Stretching zero-point energy of AuH₂⁻

Consider the 2 bonds of AuH₂⁻, leaving out all other motion: 1 and 2 are Au–H (1.667 Å, a = 1.62 Å⁻¹). With Δrᵢ a bond's extension and aᵢ its Morse parameter, let xᵢ = aᵢΔrᵢ ∈ ℝ, pᵢ = −i∂/∂xᵢ and yᵢ = 1 − exp(−xᵢ). Wilson's kinetic matrix and B3LYP/def2-TZVPPD force constants, rounded and without couplings under 0.4%, give symmetric matrices g and f. In cm⁻¹, H = p·gp + y·fy, with

p·gp = 44.1(p₁² + p₂²) − 0.45p₁p₂,
y·fy = 18100(y₁² + y₂²) + 6500y₁y₂.

Bound its lowest eigenvalue E. All claims are about this model, not about experiment.

Bounds, including any figure marked "at least" or "at most", are rounded outwards (lower ones down, upper ones up); within lower bounds, ε and d·η/2 are rounded up, and the bonds' energies down, while the full N is shrunk slightly. The percentages below come from the printed numbers.

Uncoupled, each bond would be a Morse oscillator with energy √(gᵢᵢfᵢᵢ) − gᵢᵢ/4, in all 2·882.401 = 1764.802. Since |2gᵢⱼpᵢpⱼ| ≤ ε(gᵢᵢpᵢ² + gⱼⱼpⱼ²) for ε = |gᵢⱼ|/√(gᵢᵢgⱼⱼ), and likewise for f, paying for the cross terms leaves the shares (0.994, 0.994) of the gᵢᵢ and (0.82, 0.82) of the fᵢᵢ. So E ≥ 2·795.64 = 1591.28, and with one quantum in bond 1 the next level is at least 3116.81.

Completing a square with any vector field F(x) gives p·gp ≥ div F − F·g⁻¹F. Take F = N(y − η) for a matrix N with diagonal d, so that div F = Σdᵢ(1 − yᵢ), and put η = f⁻¹d/2. What remains is a quadratic form, and

E ≥ tr N − d·η/2 whenever f − Nᵀg⁻¹N ⪰ 0.

For N = diag(811.3, 811.3) that matrix has the pivots 3170, 0.837, and E ≥ 1622.6 − 15.42. The choice N = √(gf) makes the matrix vanish. Its trace is half the sum of the harmonic frequencies 1622.6, 1935.7, which before their rounding is at least 1779.160. It has d = (889.58, 889.58) and η = (0.0208, 0.0208), whose unrounded values give d·η/2 ≤ 18.533. A rounded version that passes the test exactly is N = [889.57, 78.27; 78.27, 889.57], which gives 1760.607.

From above, take the product of exp(−bᵢ(1 − mᵢ)xᵢ + bᵢyᵢ), with b = (20.26, 20.26) and means ⟨y⟩ = m = (0.0209, 0.0209). Its energy is 874.79 (kinetic) + 874.71 (variances) + 18.65 (m·fm). Ritz's method multiplies it by polynomials in y. Each distance below is to the best opposite bound, 1760.69880 or 1760.69900, relative to the anharmonic correction 18.533.

method | bound | distance | time
N diagonal | ≥ 1607.18 | 828% | 20 ms
N full (4 entries) | ≥ 1760.627 | 0.39% | 2 ms
degree 0 (1 function) | ≤ 1768.2 | 40% | 20 ms
degree 2 (6 functions) | ≤ 1760.88 | 0.98% | 10 ms
degree 4 (15 functions) | ≤ 1760.7014 | 0.014% | 20 ms
degree 6 (28 functions) | ≤ 1760.69900 | 0.0011% | 20 ms

Temple's inequality, with the variance 0.2473 at degree 6 and the next level's bound 3116.81, gives E ≥ 1760.69880. That beats the full N. So 1760.69880 ≤ E ≤ 1760.69900 for AuH₂⁻, and the uncoupled value is too high by at least 4.1.

Relative to the diagonal, bonds 1 and 2 are coupled by −0.005 in g and 0.180 in f, and their y's have correlation −0.092 in the Ritz state. Ignoring it costs at most 160 from below (N diagonal) and at most 7.6 from above (a product).

For other masses, recalculate the full N, and the Ritz value at degree 6 with b and m adapted to the new g. A deuteron on bond 1 makes g₁₁ = 22.17 and 1506.256 ≤ E ≤ 1506.308.

Gaps and ratios use the printed bounds unless stated. Intermediate decimals and uncertified values are each rounded from full precision. The final lower bound is from Temple's inequality. The rounded N that is printed proves less.